Rydberg blockade on a 16-site patch of the kagome lattice, at detuning Δ = 1

16 atoms sit on a triangular grid of spacing 1 (dots are empty):
 .   .   1   .   .
   .   .   2   .
 3   4   5   6   7
   .   8   .   9
10  11  12  13  14
   .   .  15   .
 .   .  16   .   .
A radius of 1.9 blockades 39 pairs. No such pair may be doubly excited. In units of half the Rabi frequency, H = −Σ σˣᵢ − Δk on the allowed configurations, where k counts excited atoms and Δ = 1. Bound the lowest energy E₀.

Bounds, including those on Hψ/ψ, ⟨k⟩ and the cliques' levels, are rounded outwards (lower ones down, upper ones up). Widths come from the printed bounds.

Keeping the blockade only inside the cliques {1,2,5}, {3,10}, {4,11}, {6,8,13}, {7,9,14}, {12,15,16} enlarges the space, which can only lower the energy. Each clique is then a superatom whose drive grows as √size, with lowest level −(1 + √(1 + 4×3))/2 > −2.303 and −(1 + √(1 + 4×2))/2 = −2, so E₀ ≥ −4×2.303 − 2×2 = −13.212.

Off-diagonal elements are ≤ 0, so E₀ ≥ min Hψ/ψ for any ψ > 0 (Barta). The N(k) configurations with k excitations leave at most F(k) atoms free to be excited. Take ψ = 0.83ᵏ. Then Hψ/ψ (last column) is lowest for an excited set that leaves the most free:
k | N | such a set | its free atoms | F | −k/0.83 − k − 0.83F ≥
0 | 1 | {} | {1…16} | 16 | −13.28
1 | 16 | {1} | {3,4,6…16} | 13 | −13
2 | 81 | {1,16} | {3,4,6…11,13,14} | 10 | −12.71
3 | 164 | {1,4,10} | {6,7,9,12…16} | 8 | −13.26
4 | 138 | {1,3,11,16} | {6,7,9,13,14} | 5 | −12.97
5 | 46 | {1,4,6,10,14} | {12,16} | 2 | −12.69
6 | 6 | {1,3,6,11,14,16} | {} | 0 | −13.23
So this ψ gives E₀ ≥ −13.28. From above, ψ = 1ᵏ weights the rows by N×1ᵏ ≈ 1, 16, 81, 164, 138, 46, 6. The unrounded weights give ⟨k⟩ ≥ 3.292, so E₀ ≤ −(1 + 2/1)⟨k⟩ ≤ −9.87.

Now let ψ be any function of k. Barta gives E₀ ≥ −12.97 if every ratio r(k) = ψ(k+1)/ψ(k) has F(k)r(k) ≤ 12.97 − k − k/r(k−1). Rounding each down:
  r(0) = 12.97/16 → 0.81
  r(1) = (12.97 − 1 − 1/0.81)/13 → 0.825
  r(2) = (12.97 − 2 − 2/0.825)/10 → 0.854
  r(3) = (12.97 − 3 − 3/0.854)/8 → 0.807
  r(4) = (12.97 − 4 − 4/0.807)/5 → 0.802
  r(5) = (12.97 − 5 − 5/0.802)/2 → 0.867
and finally 12.97 − 6 − 6/0.867 ≈ 0.050 ≥ 0. This is a tridiagonal eigenproblem with squared off-diagonals (k+1)F(k) = 16, 26, 30, 32, 25, 12. Rayleigh's upper bound replaces F(k) by its mean (k+1)N(k+1)/N(k), giving 16, 2²×81/16 ≈ 20.3, 3²×164/81 ≈ 18.2, 4²×138/164 ≈ 13.5, 5²×46/138 ≈ 8.33, 6²×6/46 ≈ 4.70.

Or each excited atom brings its own factor:
atoms | neighbours | factor | true occupation ≈
1, 16 | 1: {2,5} | 0.9 | 0.58
3, 10 | 3: {4,8,10} | 0.9 | 0.31
7, 14 | 7: {2,6,9,14} | 0.9 | 0.28
2, 15 | 2: {1,4,5,6,7} | 0.46 | 0.02
4, 11 | 4: {2,3,5,8,11} | 0.9 | 0.29
6, 13 | 6: {2,5,7,8,9,13} | 0.9 | 0.26
9 | 9: {5,6,7,12,13,14} | 0.46 | 0.03
5, 12 | 5: {1,2,4,6,8,9,12} | 0.9 | 0.07
8 | 8: {3,4,5,6,10,11,12,13} | 0.46 | 0.01
Of the 452 configurations, none is worse than the first of these three:
  {2,8,9,15} excited, none free: −4 − 4/0.46 ≥ −12.696
  {1,4,9,10,15} excited, none free: −5 − 3/0.9 − 2/0.46 ≥ −12.682
  {1,4,6,10,12,14} excited, none free: −6 − 6/0.9 ≥ −12.667
So E₀ ≥ −12.696, against −13.28 with one factor.

Barta's and Rayleigh's bounds, each optimized separately, with parameters counted after symmetry and widths relative to the 4.5966 that driving provably gains below −6:
  ψ(k), from the two tridiagonal eigenvalues (6 parameters): [−12.9647, −9.9956], 65%
  a factor per excited atom (9 parameters): [−12.6595, −10.4290], 49%
  × a function of k (14 parameters): [−12.0178, −10.4654], 34%
  × a factor per free atom (22 parameters): [−10.9282, −10.5787], 7.6%
  × pair factors at distance 2 in the blockade graph (49 parameters, 0.2 s): [−10.7505, −10.5906], 3.5%
  eigenvector (all 452 configurations): [−10.5967, −10.5966]

Elsewhere ψ(k) gives [−3.45, −3.14] at Δ = −4, [−9.60, −7.38] at Δ = 0, [−17.09, −14.21] at Δ = 2 and [−120.61, −120.23] at Δ = 20. For large Δ the ends approach −6Δ − 12/Δ and −6Δ − 4.70/Δ.